A one-dimensional mixture of one Bose gas and two Fermi gases with contact repulsion

Spinless particles fill an infinite line, with ħ = 1, total density 1 and pair potentials λc δ(x − x′). We bound the ground-state energy per particle, E, at λ = 0.05, 0.2, 1 and 10.

Species | Density | Mass | c with A | c with B | c with C
A (boson) | 0.1 | 1 | 5 | 2 | 2
B (fermion) | 0.1 | 1 | 2 | – | 2
C (fermion) | 0.8 | 0.5 | 2 | 2 | –

Bounds on E and e(γ) are rounded outwards (lower ones down, upper ones up). Gaps come from the printed numbers.

A Lieb–Liniger gas of density n, inverse mass μ and coupling g has the energy density μn³e(γ)/2, with γ = g/(μn). Here e rises from γ at weak coupling to π²/3, and is enclosed from its integral equation, at the unrounded γ. The lowest state of any symmetry is bosonic, so this is a lower bound for any set of species that share μ and g. Split H into such pieces, where the μ's of those that hold a species add to at most its 1/mass, and the g's of those that hold a pair to at most its λc. The pieces' energies add to a lower bound. Like fermions never meet, so their coupling counts as ∞.

λ | Piece | n | μ | g | γ | e(γ) ≥ | Energy
0.05 | ABC | 1 | 0.0089 | 0.1 | 11.2 | 2.39114 | 0.010641
0.05 | A | 0.1 | 0.9911 | 0.15 | 1.51 | 0.867746 | 0.000430
0.05 | B | 0.1 | 0.9911 | ∞ | ∞ | 3.28986 | 0.001630
0.05 | C | 0.8 | 1.9911 | ∞ | ∞ | 3.28986 | 1.676913
So E ≥ 1.6896.
0.2 | ABC | 1 | 0.036 | 0.4 | 11.1 | 2.383 | 0.0429
0.2 | A | 0.1 | 0.964 | 0.6 | 6.22 | 1.948 | 0.0009
0.2 | B | 0.1 | 0.964 | ∞ | ∞ | 3.289 | 0.0016
0.2 | C | 0.8 | 1.964 | ∞ | ∞ | 3.289 | 1.6537
So E ≥ 1.699.
1 | ABC | 1 | 0.18 | 2 | 11.1 | 2.383 | 0.2145
1 | A | 0.1 | 0.82 | 3 | 36.6 | 2.958 | 0.0012
1 | B | 0.1 | 0.82 | ∞ | ∞ | 3.289 | 0.0013
1 | C | 0.8 | 1.82 | ∞ | ∞ | 3.289 | 1.5324
So E ≥ 1.749.
10 | ABC | 1 | 1 | 20 | 20.0 | 2.724 | 1.362
10 | C | 0.8 | 1 | ∞ | ∞ | 3.289 | 0.842
So E ≥ 2.20. Unused coupling: AA 30.

From above, a group of species shares one Lieb–Liniger wavefunction, with μ averaged over its particles and g over its pairs. Groups that overlap are independent, and add the mean field λc n n′ for each two of their species. Separate domains divide the line; n is then the density inside one, and its energy is weighted by its share.

λ | Group | Domain (share) | n | μ | g | γ | e(γ) ≤ | Energy
0.05 | A | 1 (1) | 0.1 | 1 | 0.25 | 2.50 | 1.2119 | 0.00061
0.05 | B | 1 (1) | 0.1 | 1 | ∞ | ∞ | 3.2899 | 0.00164
0.05 | C | 1 (1) | 0.8 | 2 | ∞ | ∞ | 3.2899 | 1.68443
Mean field adds 0.01700, so E ≤ 1.7037.
0.2 | A | 1 (1) | 0.1 | 1 | 1 | 10.0 | 2.311 | 0.0012
0.2 | B | 1 (1) | 0.1 | 1 | ∞ | ∞ | 3.290 | 0.0016
0.2 | C | 1 (1) | 0.8 | 2 | ∞ | ∞ | 3.290 | 1.6845
Mean field adds 0.0680, so E ≤ 1.756.
1 | AB | 1 (1) | 0.2 | 1 | ∞ | ∞ | 3.290 | 0.0132
1 | C | 1 (1) | 0.8 | 2 | ∞ | ∞ | 3.290 | 1.6845
Mean field adds 0.3200, so E ≤ 2.018.
10 | A | 1 (0.08) | 1.25 | 1 | 50 | 40.0 | 2.985 | 0.233
10 | B | 2 (0.08) | 1.25 | 1 | ∞ | ∞ | 3.290 | 0.257
10 | C | 3 (0.84) | 20/21 | 2 | ∞ | ∞ | 3.290 | 2.387
So E ≤ 2.88.

Method | λ = 0.05 | λ = 0.2 | λ = 1 | λ = 10
E ≥, pieces of one species (0.02 s per λ) | 1.6866 | 1.687 | 1.687 | 1.68
E ≥, pieces of up to two species (0.05 s) | 1.6885 | 1.695 | 1.726 | 2.02
E ≥, pieces of up to three species (0.06 s) | 1.6896 | 1.699 | 1.749 | 2.20
E ≤, all independent | 1.7037 | 1.756 | 2.028 | 5.09
E ≤, one group | 2.9609 | 2.961 | 2.961 | 2.97
E ≤, all apart | 2.3864 | 2.510 | 2.723 | 2.88
E ≤, best grouping | 1.7037 | 1.756 | 2.018 | 2.88
best gap/upper bound | 0.83% | 3.2% | 13% | 24%